A wire network of five cells at flux 3/10 per square

· · · · 1 ·
· · 2 2 1 1
2 3 2 2 4 ·
2 2 2 2 · ·
· 5 · · · ·

Equal digits mark the unit squares of one cell, and thin wires follow the cells' outlines. With f = 3/10 flux quanta per square, bound the lowest eigenvalue λ of (−i d/ds − a)², where a is the vector potential along a wire and junctions are Kirchhoff. In a superconductor, λ sets the Little–Parks shift of Tc.

Bounds are rounded outwards (lower ones down, upper ones up). Percentages come from the printed bounds.

From the picture's lower left corner, the junctions are at A(4, 4), B(1, 3), C(2, 3), D(4, 3), E(5, 3), F(4, 2), G(1, 1), H(2, 1). A ring of length P whose flux is δ from an integer costs at least (2πδ/P)². Share out each wire's kinetic energy among rings:

cells enclosed | wires | P | flux | level | share | share×level ≥
1 | AD AE DE | 8 | 9/10 | π²/1600 | 1/10 | 0.0006
2 | AC AD BC′ BG DF FH GH | 16 | 27/10 | 9π²/6400 | 3/10 | 0.0041
3 | BC BC′ | 4 | 3/10 | 9π²/400 | 1/10 | 0.0222
4 | DE DF EF | 4 | 3/10 | 9π²/400 | 1/10 | 0.0222
5 | GH GH′ | 4 | 3/10 | 9π²/400 | 1/10 | 0.0222
1, 2 | AC AE BC′ BG DE DF FH GH | 22 | 18/5 | 4π²/3025 | 1/5 | 0.0026
1, 4 | AD AE DF EF | 10 | 6/5 | π²/625 | 2/5 | 0.0063
2, 3, 4, 5 | AC AD BC BG DE EF FH GH′ | 18 | 18/5 | 4π²/2025 | 1/5 | 0.0038
1, 2, 3, 4, 5 | AC AE BC BG EF FH GH′ | 22 | 9/2 | π²/484 | 3/10 | 0.0061

No wire's shares may exceed 1 in all, and each wire collects share×level from every ring through it. The phase θ is for later.

wire | cells beside it | ℓ | θ = 2πf∫x dy | share used | cost per probability
AC | 2 | 3 | −6π/5 | 1 | 0.0041 + 0.0026 + 0.0038 + 0.0061 = 0.0166
AD | 1, 2 | 1 | −12π/5 | 1 | 0.0006 + 0.0041 + 0.0063 + 0.0038 = 0.0148
AE | 1 | 6 | −21π/5 | 1 | 0.0006 + 0.0026 + 0.0063 + 0.0061 = 0.0156
BC | 3 | 1 | 0 | 3/5 | 0.0222 + 0.0038 + 0.0061 = 0.0321
BC′ | 2, 3 | 3 | 3π/5 | 3/5 | 0.0041 + 0.0222 + 0.0026 = 0.0289
BG | 2 | 4 | 0 | 1 | 0.0041 + 0.0026 + 0.0038 + 0.0061 = 0.0166
DE | 1, 4 | 1 | 0 | 3/5 | 0.0006 + 0.0222 + 0.0026 + 0.0038 = 0.0292
DF | 2, 4 | 1 | −12π/5 | 1 | 0.0041 + 0.0222 + 0.0026 + 0.0063 = 0.0352
EF | 4 | 2 | −3π | 1 | 0.0222 + 0.0063 + 0.0038 + 0.0061 = 0.0384
FH | 2 | 3 | −12π/5 | 1 | 0.0041 + 0.0026 + 0.0038 + 0.0061 = 0.0166
GH | 2, 5 | 1 | 0 | 3/5 | 0.0041 + 0.0222 + 0.0026 = 0.0289
GH′ | 5 | 3 | 3π/5 | 3/5 | 0.0222 + 0.0038 + 0.0061 = 0.0321

The cheapest wire bounds the whole, so λ ≥ 0.0148, set by AD. From above, London's trial state has constant modulus. If its phase winds (1, 3, 0, 0, 0) times around the cells, its loop currents 2πj obey Kirchhoff's equations, with lengths as resistances and winding − flux as the source:

8j₁ − j₂ − j₄ = 1 − 9/10
−j₁ + 16j₂ − 3j₃ − j₄ − j₅ = 3 − 27/10
−3j₂ + 4j₃ = −3/10
−j₁ − j₂ + 4j₄ = −3/10
−j₂ + 4j₅ = −3/10

Thus j ≈ (0.00235, −0.00544, −0.07908, −0.07577, −0.07636), and Σj×(right side) ≈ 0.06797. Times 4π², over the total length 29, this gives λ ≤ 0.09253. The windings (1, 4, 0, 0, 0) give the next-lowest value, 0.1821.

Solving on each wire gives an exact count. The levels below k² number Σ⌊kℓ/π⌋ plus the negative pivots of the Hermitian matrix with diagonal Σ cot kℓ and off-diagonals −Σexp(iθ)/sin kℓ.

Here every kℓ is below π, so only the pivots count.

k | pivots, A to H | count
0.2622 | 4.72, 5.30, 2.75, 7.54, 2.34, 1.13, 4.55, 0.0038 | 0
0.2623 | 4.72, 5.30, 2.75, 7.54, 2.33, 1.13, 4.55, −0.016 | 1

The count gives 0.068748 ≤ λ ≤ 0.068802. The rings reach 22% of that upper bound, and London's exceeds it by 34%.

The three methods at this and other fields:

flux f | rings' bound, best shares | λ | London's bound | windings
1/20 | 0.0130 | 0.0283 to 0.0284 | 0.0294 | (0, 1, 0, 0, 0)
1/10 | 0.0129 | 0.0245 to 0.0246 | 0.0294 | (0, 1, 0, 0, 0)
1/5 | 0.0173 | 0.0578 to 0.0579 | 0.0624 | (1, 2, 0, 0, 0)
3/10 | 0.0159 | 0.068748 to 0.068802 | 0.0926 | (1, 3, 0, 0, 0)
2/5 | 0.0221 | 0.113 to 0.114 | 0.182 | (1, 4, 0, 0, 0)
1/2 | 0.0357 | 0.145 to 0.146 | 0.281 | (2, 4, 1, 0, 1)